A random-field ferromagnet on the square lattice, repeating every 30 sites

The infinite square lattice consists of the integer points (x, y), with metric R² = x² + y². Spins σ = ±1 have H = −Σ J σσ′ − Σ η σ, with bonds on the pairs at R² = 1. The couplings have periods (6,0) and (0,5). Counting x from 0 along each row, the rows y = 0 to 4 of a cell are abcdef, ghijkl, mnopqr, stuvwx, yzABCD. Two letters name a bond, which may cross into the next cell. Unless listed, J = 1 and η = 0.

Sample 1: η = −1 on A; η = 2 on j, B; η = −3 on b, g; η = 3 on a, i; η = 4 on h.
Sample 2: η = −1 on z; η = 1 on y; η = 2 on j, k; η = −3 on u, x; η = 3 on h; η = −4 on e, g, n, o; η = 4 on d, m, p, w.
Sample 3: η = −1 on b, e, A; η = 1 on o, s, v, w; η = −2 on z, D; η = 2 on i, l, p; η = −3 on a; η = 3 on d, x, y; η = −4 on h; η = 4 on m.
Sample 4: η = −1 on s, u; η = 1 on e, g, v, A; η = −2 on c, j, k; η = 2 on d; η = −3 on w, D; η = 3 on a, i, l, n, y; η = −4 on q, t; η = 4 on b, h, m, z, B.

Bound each sample's ground-state energy per cell, E₀, over all configurations of the infinite lattice.

Per cell, E = −S + 2W, where S is the sum of the strengths |J| and |η|, and W is that sum over the broken (positive) terms. A path of bonds between opposite fields, written [a…b], must break a bond or an end's field. If such paths are weighted so that those through each term add to at most its strength, their total weight is at most W. Those tried here repeat no letter and have at most 6 terms.

Sample 1 has S = 81. Its shortest candidates have 3 terms ([AB], [ab], [ag], [bh], [gh]), and the best weights give W ≥ 5. Breaking ab, ag, bh, gh, AB in every cell would pay for these, but gives [bci] no break. Allowing up to 4, 5 terms (9, 37 candidates) gives 6, 7.
The certificate puts weight 1 on [ag], [ab], [bh], [gh], [AB], [bci], [gmnh]. So E₀ ≥ −81 + 2·7 = −67.
Setting σ = +1 on the whole cell breaks b, g, A (a single letter is a field), so W = 7 and E₀ = −67. The shortest paths proved 71% of W.

Sample 2 has S = 107. Its shortest candidates have 3 terms ([de], [ek], [gh], [gm], [hn], [mn], [op], [wx], [yz]), and the best weights give W ≥ 9. Breaking de, ek, gh, gm, hn, mn, op, wx, yz in every cell would pay for these, but gives [eCw] no break. Allowing up to 4, 5, 6 terms (28, 99, 312 candidates) gives 16, 19, 20.
The certificate puts weight 1 on [de], [ek], [gm], [gh], [hn], [mn], [op], [wx], [eCw], [gay], [jio], [mrx], [pvu], [dcAu], [eflk], [mstn], [dBCDx], [glrqw], [hbztu], [wvBAz]. So E₀ ≥ −107 + 2·20 = −67.
Setting σ = +1 only on d, j, k, m, p, q, r, v, w, B breaks cd, de, ek, gm, ij, kl, lr, mn, ms, op, rx, uv, wx, wC, AB, BC, h, y, so W = 20 and E₀ = −67. The shortest paths proved 45% of W. A ground state can break terms with spare strength only at zero density, and here these are ab, af, bc, ci, dj, fD, hi, jk, jp, kq, no, ou, pq, sx, sy, yz, yD, d, j, n, o, p.

Sample 3 has S = 97. Its shortest candidates have 3 terms ([ay], [de], [hi], [xD], [yD], [yz]), and the best weights give W ≥ 6. Breaking ay, de, hi, xD, yz, yD in every cell would pay for these, but gives [agm] no break. Allowing up to 4, 5 terms (37, 138 candidates) gives 13, 14.
The certificate puts weight 1 on [ay], [de], [hi], [xD], [yz], [yD], [agl], [afl], [dBA], [hno], [hgm], [bzts], [dcbh], [vuAz]. So E₀ ≥ −97 + 2·14 = −69.
Setting σ = +1 on the whole cell breaks a, b, e, h, z, A, D, so W = 14 and E₀ = −69. The shortest paths proved 43% of W.

Sample 4 has S = 123. Its shortest candidates have 3 terms ([bc], [cA], [cd], [ci], [dj], [ek], [ij], [kl], [ms], [nt], [sy], [tz], [uA], [uv], [vw], [yD]), and the best weights give W ≥ 12. Breaking dj, ek, ij, kl, nt, tz, yD, c, s, v, A in every cell would pay for these, but gives [afD] no break. Allowing up to 4, 5 terms (72, 238 candidates) gives 19, 21.
The certificate puts weight 1 on [bc], [ci], [ij], [kl], [ms], [nt], [tz], [uA], [yD], [djk], [ekq], [lrq], [lfD], [qpv], [tsy], [wCB], [wvB], [deCD], [iout], [jpon], [mrxw]. So E₀ ≥ −123 + 2·21 = −81.
Setting σ = −1 only on j, k, p, q, s, t, u, v, w, x, C, D breaks dj, ek, eC, fD, ij, kl, ms, nt, op, ou, qr, rx, sy, tz, uA, vB, yD, BC, c, v, so W = 21 and E₀ = −81. The shortest paths proved 57% of W.

All this took 0.2 s, with the cell's paths already listed.